Sums of squares for the gap of a 6-state chain with a matrix-product ground state

On an infinite chain with the states |0⟩, |1⟩, |2⟩, |3⟩, |4⟩, |5⟩, Ω has amplitudes ⋯A(s₁)A(s₂)⋯, where
A(0) = [[0,0,0], [0,0,0], [1,0,0]]
A(1) = [[1,0,0], [0,2,0], [0,0,−2]]
A(2) = [[0,0,2], [0,0,0], [0,0,0]]
A(3) = [[0,1,0], [0,0,1], [0,0,0]]
A(4) = [[1,0,0], [0,−1,0], [0,0,−1]]
A(5) = [[0,0,0], [1,0,0], [0,−1,0]]
In H = Σhᵢ, each h = P₁ + 3P₂ + P₃ + 2P₄ + 2P₅ + 2P₆ acts on 2 adjacent sites. The P's project on the spans of these vectors:
P₁: |00⟩; |05⟩; |22⟩; |23⟩; |32⟩; |50⟩
P₂: |01⟩ − |04⟩; |01⟩ + |40⟩; |01⟩ + |55⟩; |04⟩ + |10⟩ − |40⟩
P₃: |14⟩ − |41⟩; |02⟩ + |20⟩ − |41⟩ − |44⟩ − |53⟩; |20⟩ − 2|35⟩ + |41⟩ − |44⟩ + |53⟩; 2|02⟩ − |11⟩ − |41⟩ + 2|44⟩; |02⟩ − |20⟩ + 2|35⟩ + 2|53⟩
P₄: |03⟩ − |30⟩ − |45⟩; |03⟩ + |30⟩ − |54⟩; |03⟩ + |45⟩ + |51⟩; |03⟩ − |15⟩ + |30⟩ + |54⟩
P₅: |12⟩ + |24⟩; |12⟩ − |42⟩; |21⟩ − |24⟩ + |42⟩; |12⟩ − 2|33⟩
P₆: |25⟩ + |31⟩ + |52⟩; |25⟩ − |34⟩ + |43⟩; |34⟩ + |43⟩ + |52⟩; 2|13⟩ + |25⟩ + |34⟩ + |43⟩ − |52⟩
Bound the bulk gap Δ.

All bounds are rounded outwards (lower ones down, upper ones up). The percentage width comes from the printed bounds, as does the percentage after “at least”, which is rounded down.

The entries of A(s₁)A(s₂) give the 2-site states that occur in Ω:
(1,1): |11⟩ + |14⟩ + 2|20⟩ + |35⟩ + |41⟩ + |44⟩
(1,2): |13⟩ − 2|25⟩ + 2|31⟩ − |34⟩ + |43⟩
(1,3): 2|12⟩ − 4|21⟩ − 2|24⟩ + |33⟩ + 2|42⟩
(2,1): 2|15⟩ + |30⟩ − |45⟩ + |51⟩ + |54⟩
(2,2): 4|11⟩ − 2|14⟩ − |35⟩ − 2|41⟩ + |44⟩ + |53⟩
(2,3): 2|13⟩ − 2|31⟩ − |34⟩ − |43⟩ + 2|52⟩
(3,1): |01⟩ + |04⟩ − 2|10⟩ − |40⟩ − |55⟩
(3,2): |03⟩ + 2|15⟩ + |45⟩ − 2|51⟩ + |54⟩
(3,3): 2|02⟩ + 4|11⟩ + 2|14⟩ + 2|41⟩ + |44⟩ − |53⟩
They span 9 of 36 dimensions. Products of length 2 span all 3×3 matrices and 3 sites have exactly 9 zero-energy states. So on any longer stretch those differ only by their end indices, and Ω is the infinite chain's only one.

The transfer map E(X) = ΣA(s)XA(s)ᵀ is [[2,1,4], [1,5,1], [1,1,5]] on X₁₁,X₂₂,X₃₃, [[1,1], [−1,−3]] on X₁₂,X₂₃ (likewise transposed) and −3 on X₁₃ (likewise transposed). From (x + 3)²(x − 1)(x − 4)(x − 7)(x² + 2x − 2)² = 0 its top eigenvalue is λ = 7, with left eigenvector L = diag(1, 2, 3) and right R = diag(1, 1, 1). The next in modulus is 4, so the correlation length is 1.79.

One site has density matrix [[3,0,0,0,0,0], [0,21,0,0,3,0], [0,0,4,0,0,0], [0,0,0,3,0,0], [0,3,0,0,6,0], [0,0,0,0,0,5]]/42. A single mode Σₓe^(ikx)(Oₓ − ⟨O⟩)Ω is orthogonal to Ω, so Δ is at most its energy f/S, where f and S are the Fourier sums over all x of ⟨O₀†HOₓ⟩ and of the connected Cₓ = ⟨O₀†Oₓ⟩. The 9 best distinct bounds from the |s⟩⟨t|, with k the best multiple of π/2 or π/3 for each O:
O | ⟨O⟩ | C₀, C₁, C₂ | f | k | S | Δ ≤
|0⟩⟨0| | 1/14 | 13/196, −1/196, 1/1372 | 0.1703 − (15/196) cos k | 0 | 55/882 | 1.51
|1⟩⟨0| | 0 | 1/14, −1/49, 3/343 | 0.1203 + 0.001352 cos k | π | 1/7 | 0.833
|1⟩⟨1| | 1/2 | 1/4, 5/196, 5/1372 | 0.463 − 0.0619 cos k | 0 | 13/42 | 1.30
|1⟩⟨2| | 0 | 2/21, −4/147, 4/343 | 0.18374 + 0.0018032 cos k | π | 4/21 | 0.956
|1⟩⟨3| | 0 | 1/14, −1/49, 8/1029 | 0.08366 − 0.008218 cos k | π | 191/1386 | 0.667
|1⟩⟨4| | 1/14 | 27/196, 13/196, 53/1372 | 0.1642 − 0.02610 cos k | 0 | 199/441 | 0.307
|1⟩⟨5| | 0 | 5/42, −4/147, 13/1029 | 0.135 − 0.00805 cos k | π | 3/14 | 0.668
|2⟩⟨4| | 0 | 1/7, −2/147, 2/343 | 0.345 + 0.0761 cos k | π | 4/21 | 1.42
|4⟩⟨1| | 1/14 | 97/196, 13/196, 53/1372 | 0.999 − 0.134 cos k | 0 | 713/882 | 1.08
Optimizing a plane wave of one tensor B that replaces the A's on 1, 2 sites (45, 270 parameters, 0.2 s) gives Δ ≤ 0.188, 0.162 at k = 0.

Lower bounds. Let εₘ be the least nonzero level of m consecutive terms with open ends. Terms more than 1 apart commute, so their products are ≥ 0, and ‖h‖ ≤ 3. Squaring the block and adding its translates, as Knabe did, then gives Δ ≥ (mεₘ − 3)/(m − 1), which no length below makes positive. More flexibly, a semidefinite program makes Σᵢⱼhᵢhⱼ/(m − |i − j|) − γΣhᵢ/m + Y⊗1 − 1⊗Y ≥ 0 on the block, where Y acts on the excited states of m − 1 terms, within each class of strings that they connect. Over all translates Y cancels and only distant products are missing, so H² ≥ γH and Δ ≥ γ.
m | largest matrix | εₘ ≥ | unknowns in Y | γ | seconds
2 | 38 | 0.2930 | 61 | fails (≈ −0.72) | 0.1
3 | 196 | 0.2774 | 2678 | 0.104 | 11

What mattered at m = 3. Each version of that inequality is limited by a worst block state (uncertified), whose products at distance 0, 1, … add up to about the best γ, in units of its energy. With Y = 0 it has 22, 54, 24% of its energy on successive terms, whereas Y forces equal shares.
version | % of its energy in the leading parts of h | products by distance | γ
Y = 0 | P₄: 38, P₃: 32, P₂: 13, P₆: 13, the rest: 4 | 1.796, −2.298, 0.135 | none
no products beyond distance 1 | P₃: 26, P₄: 22, P₆: 21, P₂: 15, the rest: 16 | 1.841, −2.345 | none
full | P₃: 35, P₄: 28, P₆: 25, P₂: 6, the rest: 6 | 1.702, −1.734, 0.137 | 0.104
The best trial state puts <1, 8, 27, 33, 5, 27% of its energy in P₁, P₂, P₃, P₄, P₅, P₆.

So 0.104 ≤ Δ ≤ 0.162, a width of 36% of the upper bound. The level ε₃ exceeds Δ by at least 71%. A ring of 5 sites has gap 0.142 (uncertified).